Six strictly correlated electrons in a dome-shaped dot with a Gaussian core

In the continuous plane, six electrons have a density ρ that is the sum of a part ∝ exp(−r²), holding 1, and a part ∝ (1 − r²/16)² for r < 4, holding 5. Pairs at distance d repel with w = 1/d. V is the least mean repulsion of any plan, a joint distribution of the 6 positions with density ρ.

Bounds on V are rounded outwards (lower ones down, upper ones up), and percentages come from the printed numbers unless stated otherwise.

A first bound uses only ∫r²ρ = 1·1 + 5·4 = 21. As Σ_{i<j} d² = 6Σ|r_i|² − |Σr_i|², the mean d² of the 15 pairs is at most (2/5)·21 = 8.4, and since w is falling and convex in d², V is at least 15 times w at that d²: V ≥ 5.17.

Upper bounds. The mean number N(r) within r is 1, 2, … at r = 0.778, 1.20, 1.62, 2.06, 2.58. Cut ρ into 2400 thin annuli of equal weight, deal them into 400 equally likely configurations, optimize each one's angles and rotate it at random. Placing electrons at N(r) = t, 1 + t, 2 + t, … for 0 < t < 1 gives V ≤ 6.3940, the zigzag t, 2 − t, 2 + t, 4 − t, 4 + t, … gives 6.3365, and annealing the deal gives 6.3224 (6 s).

Lower bounds. Suppose w ≥ g = u(r) + u(r′) + Σ_{l≤L} K_l(r, r′) cos lθ at all radii and mutual angles θ, where each kernel K_l is positive semidefinite. Summed over all pairs and self-pairs, its term is a sum of squared multipole moments, which average at least those of ρ (zero for l > 0). So V ≥ 5∫ρu + ½∬ρρK₀ − ½Σ∫ρK_l(r, r). A semidefinite program finds g in 18 radial splines, and interval arithmetic checks it everywhere, lowering it slightly where needed. Gaps to the best plan are relative to its repulsion:
L | unknowns | V ≥ | gap | time | g at r = r′ = 1.6
0 | 171 | 5.0455 | 20% | 5 s | 0.312
1 | 342 | 6.0803 | 3.8% | 7 s | 0.436 + 0.163 cos θ
2 | 513 | 6.2954 | 0.43% | 7 s | 0.498 + 0.243 cos θ + 0.057 cos 2θ
3 | 684 | 6.3152 | 0.11% | 7 s | 0.526 + 0.283 cos θ + 0.086 cos 2θ + 0.017 cos 3θ
4 | 855 | 6.3153 | 0.11% | 6 s | 0.526 + 0.283 cos θ + 0.086 cos 2θ + 0.017 cos 3θ
Terms of g under 0.0005 in size are left out.

So 6.3153 ≤ V ≤ 6.3224. What follows is uncertified. In the best plan, multipole fluctuations account for 13% of the unrounded gap (l = 0), 16% (l = 1), 8% (l = 2) and 3% (l = 3). The rest is any other l, w − g on the plan's pairs, and discretization.

The bound's derivative approximates the Kantorovich potential v = δV/δρ; a trap −v would balance the repulsion. The last three columns are averages over the best plan, for an electron at r and for the count within r:
r | N(r) | ρ | v − v(3.2) | r² × outward force | distance to nearest neighbour | count's variance
0.33 | 0.20 | 0.58 | 1.84 | 0.04 | 1.5 | 0.16
0.58 | 0.59 | 0.51 | 1.73 | 0.19 | 1.5 | 0.24
0.84 | 1.14 | 0.43 | 1.56 | 0.49 | 1.5 | 0.23
1.1 | 1.75 | 0.35 | 1.36 | 0.93 | 1.5 | 0.51
1.3 | 2.24 | 0.30 | 1.20 | 1.34 | 1.5 | 0.48
1.5 | 2.72 | 0.25 | 1.04 | 1.83 | 1.6 | 0.47
1.7 | 3.19 | 0.22 | 0.886 | 2.28 | 1.7 | 0.17
2 | 3.87 | 0.17 | 0.664 | 2.83 | 1.8 | 0.53
2.2 | 4.30 | 0.15 | 0.527 | 3.15 | 1.9 | 0.76
2.5 | 4.87 | 0.11 | 0.344 | 3.57 | 2.1 | 0.42
2.8 | 5.34 | 0.078 | 0.183 | 3.97 | 2.2 | 0.23
3.2 | 5.77 | 0.039 | 0 | 4.31 | 2.5 | 0.18

How closely the rounded series for g follow w at r = r′ = 1.6:
θ | w | L = 1 | L = 2 | L = 4
15° | 2.394 | 0.593 | 0.782 | 0.886
30° | 1.207 | 0.577 | 0.737 | 0.814
45° | 0.817 | 0.551 | 0.670 | 0.714
60° | 0.625 | 0.518 | 0.591 | 0.608
75° | 0.513 | 0.478 | 0.512 | 0.513
90° | 0.442 | 0.436 | 0.441 | 0.440
105° | 0.394 | 0.394 | 0.386 | 0.390
120° | 0.361 | 0.355 | 0.348 | 0.359
150° | 0.324 | 0.295 | 0.316 | 0.324
180° | 0.312 | 0.273 | 0.312 | 0.312

Each program's dual is a relaxed pair distribution. In any plan 6 + 2⟨Σ_{i<j} cos lθ⟩ is a mean square, but these distributions need to keep it nonnegative only for l ≤ L:
l | L = 1 | L = 2 | L = 4 | plan
1 | 0.4 | 0.3 | 0.2 | 0.2
2 | −17 | 1.5 | 1.8 | 1.8
3 | 20 | −8 | 0.2 | 0.2
4 | 18 | 23 | 8 | 10
5 | −7 | 0.8 | 8 | 4
6 | 4 | 11 | 7 | 11

Some of the plan's configurations, as radii and angles from the outermost, with their repulsion before rounding:
2.2 at 0°, 2.0 at 74°, 1.6 at 217°, 1.5 at 290°, 1.5 at 145°, 0.23 at 34°: repulsion 6.71
3.3 at 0°, 2.1 at 135°, 2.0 at 228°, 1.2 at 54°, 1.2 at 309°, 0.40 at 179°: repulsion 6.26
2.9 at 0°, 2.3 at 135°, 2.1 at 233°, 1.2 at 59°, 1.1 at 309°, 0.53 at 176°: repulsion 6.29
2.7 at 0°, 2.3 at 129°, 2.3 at 232°, 1.1 at 57°, 1.1 at 304°, 0.64 at 179°: repulsion 6.29
2.7 at 0°, 2.4 at 128°, 2.3 at 237°, 1.0 at 60°, 0.96 at 306°, 0.73 at 179°: repulsion 6.27